A ring of 20 squares around 1/3 of a flux quantum

· · · A · · ·
B C D E F · ·
G ○ ○ H I · ·
J K ○ L M N O
P Q R S · · ·
T · · · · · ·

A flux f = 1/3 threads the hole ○, and the lettered unit squares are field-free, with Neumann walls. Bound the lowest eigenvalue λ₁ of the continuum magnetic Laplacian.

Bounds, including those on the difference between two levels, are rounded outwards (lower ones down, upper ones up). Gaps and that difference come from the printed bounds.

For an upper bound, let ψ have constant modulus, and let its phase change only across the strips from the hole to the outside: C, D, G and R of length 1; HI, JK and KQ of length 2; LMNO of length 4. They cross at right angles in K, and add like resistors, to Σ1/length = 23/4, so λ₁ ≤ (2π/3)²/(20×23/4) ≤ 0.0382.

From below, split ψ into its means on the squares and a remainder, which costs at least π². That gives 1/λ₁ ≤ 1/a + 1/π², where a is the lowest level of the squares' graph Laplacian, with the phase 2π/3 on QR. Less 0.0202, that matrix has these Gaussian pivots:

square | neighbours | diagonal | pivot
A | E | 0.9798 | 0.980
B | C G | 1.9798 | 1.980
C | B D | 1.9798 | 1.475
D | C E | 1.9798 | 1.302
E | A D F H | 3.9798 | 2.191
F | E I | 1.9798 | 1.523
G | B J | 1.9798 | 1.171
H | E I L | 2.9798 | 2.366
I | F H M | 2.9798 | 1.593
J | G K P | 2.9798 | 2.105
K | J Q | 1.9798 | 1.505
L | H M S | 2.9798 | 2.358
M | I L N | 2.9798 | 1.570
N | M O | 1.9798 | 1.343
O | N | 0.9798 | 0.235
P | J Q T | 2.9798 | 2.337
Q | K P R | 2.9798 | 1.559
R | Q S | 1.9798 | 1.339
S | L R | 1.9798 | 0.224
T | P | 0.9798 | 0.00015

All 20 are positive, so a > 0.0202 and λ₁ ≥ 0.0201. On Crouzeix–Raviart triangles of diameter h:

h | edges | Liu's bound | linear Ritz | gap/Ritz | time
1 | 137 | 0.0223 | 0.0279 | 20% | 10 ms
1/2 | 514 | 0.0236 | 0.0259 | 8.9% | 30 ms
1/4 | 1988 | 0.02423 | 0.02512 | 3.5% | 50 ms
1/8 | 7816 | 0.02448 | 0.02484 | 1.4% | 0.2 s

Given Liu's bound on a higher level, Lehmann–Goerisch with quartic elements encloses two.

f | graph bound | given | λ₁ | λ₂ | strips' bound
1/16 | 0.000744 | λ₃ ≥ 0.301 | 0.0009096 to 0.0009097 | 0.1464 to 0.1465 | π²/7360 ≤ 0.00135
1/8 | 0.00295 | λ₃ ≥ 0.303 | 0.003623 to 0.003624 | 0.1394 to 0.1395 | π²/1840 ≤ 0.00537
1/4 | 0.0115 | λ₃ ≥ 0.31 | 0.01422 to 0.01423 | 0.1162 to 0.1164 | π²/460 ≤ 0.0215
1/3 | 0.0201 | λ₃ ≥ 0.314 | 0.02465 to 0.02466 | 0.09814 to 0.09815 | 4π²/1035 ≤ 0.0382
3/8 | 0.0249 | λ₃ ≥ 0.316 | 0.03055 to 0.03056 | 0.08924 to 0.08925 | 9π²/1840 ≤ 0.0483
7/16 | 0.0320 | λ₃ ≥ 0.317 | 0.03926 to 0.03927 | 0.07751 to 0.07753 | 49π²/7360 ≤ 0.0658
1/2 | 0.0359 | λ₃ ≥ 0.317 | 0.04387 to 0.04389 | 0.07186 to 0.07187 | π²/115 ≤ 0.0859

At f = 1/2 they avoid crossing by 0.0279 to 0.0280, and the lower quartic state has these probabilities, in percent and uncertified:

   ·    ·    ·  6.7    ·    ·    ·
 0.2  1.4  3.9  6.6  7.7    ·    ·
 0.1    ○    ○  7.4  8.2    ·    ·
 1.0  1.7    ○  7.5  8.7 10.3 11.2
 1.9  2.6  4.4  6.3    ·    ·    ·
 2.2    ·    ·    ·    ·    ·    ·